A wire with eight sharp bends

A hard-walled strip of width 1 has mitred corners. Its centre line comes from infinity, turns 60° left at A, runs 2, turns 30° left at B, runs 1.5, turns 120° right at C, runs 2.5, turns 90° left at D, runs 2, turns 90° right at E, runs 1, turns 45° right at F, runs 3, turns 60° left at G, runs 2, turns 30° left at H, and goes on for ever. Bound the eigenvalues λₙ of −∇² below the continuum's edge π².

Bounds are rounded outwards (lower ones down, upper ones up). Gaps and binding energies come from the printed numbers.

A 60° sector of radius 2 fits into the outer corner at C, out to the inner corner. The first zero of J₃ is below 6.381, so λ₁ ≤ (6.381/2)² ≤ 10.18, too high to show binding.

Let the two leads start 1/4 beyond the first and last inner corners. Cut each lead off. A hard wall at the cut raises the levels. A Robin wall with the coefficient κ = √(t − ε), where t is that lead's threshold, can only lower any level that lies below the energy ε. With ε at the edge, finite elements (Lehmann–Goerisch from below, Ritz from above) bracket the count:

lead kept, in widths | Robin levels ≥ | hard levels ≤ | count | time
0 | 7.882, 8.878, 9.535, 9.625, 9.797, 10.50 | 7.885, 8.881, 9.691, 9.939 | 3 to 5 | 0.5 s
1/2 | 7.882, 8.878, 9.609, 9.656, 9.803, 10.36 | 7.885, 8.881, 9.681, 9.895 | 3 to 5 | 0.6 s
3/2 | 7.882, 8.879, 9.642, 9.708, 9.812, 10.18 | 7.885, 8.881, 9.667, 9.843, 9.950 | 4 to 5 | 0.6 s

Putting ε at each level gives the lower bounds below, and trial tails that decay at the rate κ give the upper ones. Binding is the edge minus the upper bound.

n | κ | lower | upper | binding/edge | gap/binding
1 | 1.408 | 7.88325 | 7.88398 | 20.1% | 0.037%
2 | 0.9943 | 8.87990 | 8.88053 | 10.0% | 0.064%
3 | 0.463 | 9.65500 | 9.65510 | 2.17% | 0.047%
4 | 0.3278 | 9.76196 | 9.76205 | 1.09% | 0.084%
5 | 0.1965 | 9.83078 | 9.83090 | 0.39% | 0.31%

So exactly five levels lie below the edge, and the hard walls miss one. By the same method, a lone bend has its lowest level in [9.8597, 9.8599] at 30°, [9.8208, 9.8210] at 45°, [9.7195, 9.7199] at 60°, [9.1690, 9.1702] at 90° and [7.9131, 7.9186] at 120°. So by the upper bounds λ₁ binds 1.02 times as strongly as the sharpest bend alone. The table gives the trial probabilities (uncertified).

n | AB | BC | CD | DE | EF | FG | GH | both ends
1 | 2.3% | 46.2% | 50.2% | 1.2% | 0.1% | <0.1% | <0.1% | <0.1%
2 | 0.2% | 1.8% | 12.0% | 50.1% | 26.8% | 9.0% | 0.1% | <0.1%
3 | 3.2% | 1.5% | 16.2% | 13.0% | 6.6% | 32.0% | 19.6% | 7.9%
4 | 26.7% | 0.7% | 1.3% | 0.9% | 0.9% | 5.5% | 9.8% | 54.2%
5 | 3.6% | 1.3% | 14.9% | 12.8% | 9.0% | 8.4% | 15.4% | 34.6%